He⁺ in a spherical cavity with a Robin wall: Temple and Lehmann bounds

In atomic units, H = −½∇² − 2/r acts in the 3D continuum region r < 1, with ∂ψ/∂r = −0.25ψ at r = 1. Enclose E, the lowest level with ℓ = 2. Levels are counted within that sector.

Bounds, including intermediate ones, are rounded outwards (lower ones down, upper ones up). Gaps and percentages come from the printed numbers.

If E < ρ ≤ E₂, the second level, then (H − E)(H − ρ) ≥ 0. That gives Temple's E ≥ ⟨H⟩ − variance/(ρ − ⟨H⟩) whenever ⟨H⟩ < ρ. A polynomial with one node whose local energy Hψ/ψ is proved to exceed 23.1 shows that E₂ does too. Rounding down, take ρ = 23.

Put r = x and write the radial function as r² f(x). On 0 < x < 1,
  Hf = [−x f″ − 6f′ − 4f]/(2x).
The measure is x⁶ dx, and f needs f′(1) = −(9/4)f(1). The first three basis functions are
  f₁ = 13 − 9x,  Hf₁ = 1/x + 18
  f₂ = 17x − 13x²,  Hf₂ = −51/x + 57 + 26x
  f₃ = 21x² − 17x³,  Hf₃ = −147 + 162x + 34x²
i, j | ⟨fᵢ, fⱼ⟩ | ⟨fᵢ, Hfⱼ⟩ | ⟨Hfᵢ, Hfⱼ⟩
1, 1 | 109/28 | 1181/84 | 1837/35
1, 2 | 1277/360 | 731/56 | 1928/35
2, 2 | 1621/495 | 4133/315 | 51721/630
1, 3 | 107/33 | 4369/360 | 1607/28
2, 3 | 1997/660 | 17129/1320 | 43553/420
3, 3 | 807/286 | 2224/165 | 48023/330

Alone, f₁ has ⟨H⟩ = 1181/327 ≈ 3.61162 and variance 0.4388. Subtracting 0.4388/19.39 ≈ 0.02263 gives E ≥ 3.5889.
The 2×2 secular equation 68341ε² − 1864290ε + 5817405 = 0 has roots 3.5940 and 23.686 (rounded up), so E ≤ 3.5940. Lehmann's vector, which maximizes the Temple bound, is near
  f = 7f₁ − 2f₂ = 91 − 97x + 26x²,
  Hf = 109/x + 12 − 52x,
with ⟨H⟩ ≈ 3.59620 and variance 0.05720. Subtracting 0.05720/19.40 ≈ 0.00295 gives E ≥ 3.59325.
The 3×3 secular equation ε³ − 82.08188ε² + 1566.256ε − 4614.864 ≈ 0 has roots 3.5936, 23.248 and 55.242 (rounded up), so E ≤ 3.5936. Lehmann's vector is near
  f = 27f₁ + f₂ − 4f₃ = 351 − 226x − 97x² + 68x³,
  Hf = −24/x + 1131 − 622x − 136x²,
with ⟨H⟩ ≈ 3.594048 and variance 0.009698. Subtracting 0.009698/19.41 ≈ 0.000500 gives E ≥ 3.593548.

More polynomials close the gap, which is given relative to Δ = E₂ − E ≈ 19.5:
functions | Ritz upper | Temple with Ritz's vector | Lehmann lower | gap/Δ | seconds
1 | 3.612 | 3.588 | 3.588 | 0.0012 | 0.001
2 | 3.59393 | 3.59292 | 3.59325 | 3.5e-5 | 0.003
3 | 3.593562 | 3.593530 | 3.593550 | 6.2e-7 | 0.003
4 | 3.593556219 | 3.593556082 | 3.593556119 | 5.1e-9 | 0.003

At ρ = 23, raising the lower bound from 3.593550 to 3.593556119 closes 51% of the 3-function gap.

The sector's lowest level of H + g/r is concave in g, with slope ⟨1/r⟩. Local-energy bounds put it above 3.720030 at g = 0.1, above 3.466996 at g = −0.1 and below 3.593557 at g = 0. The two chords give 1.26473 ≤ ⟨1/r⟩ ≤ 1.26561.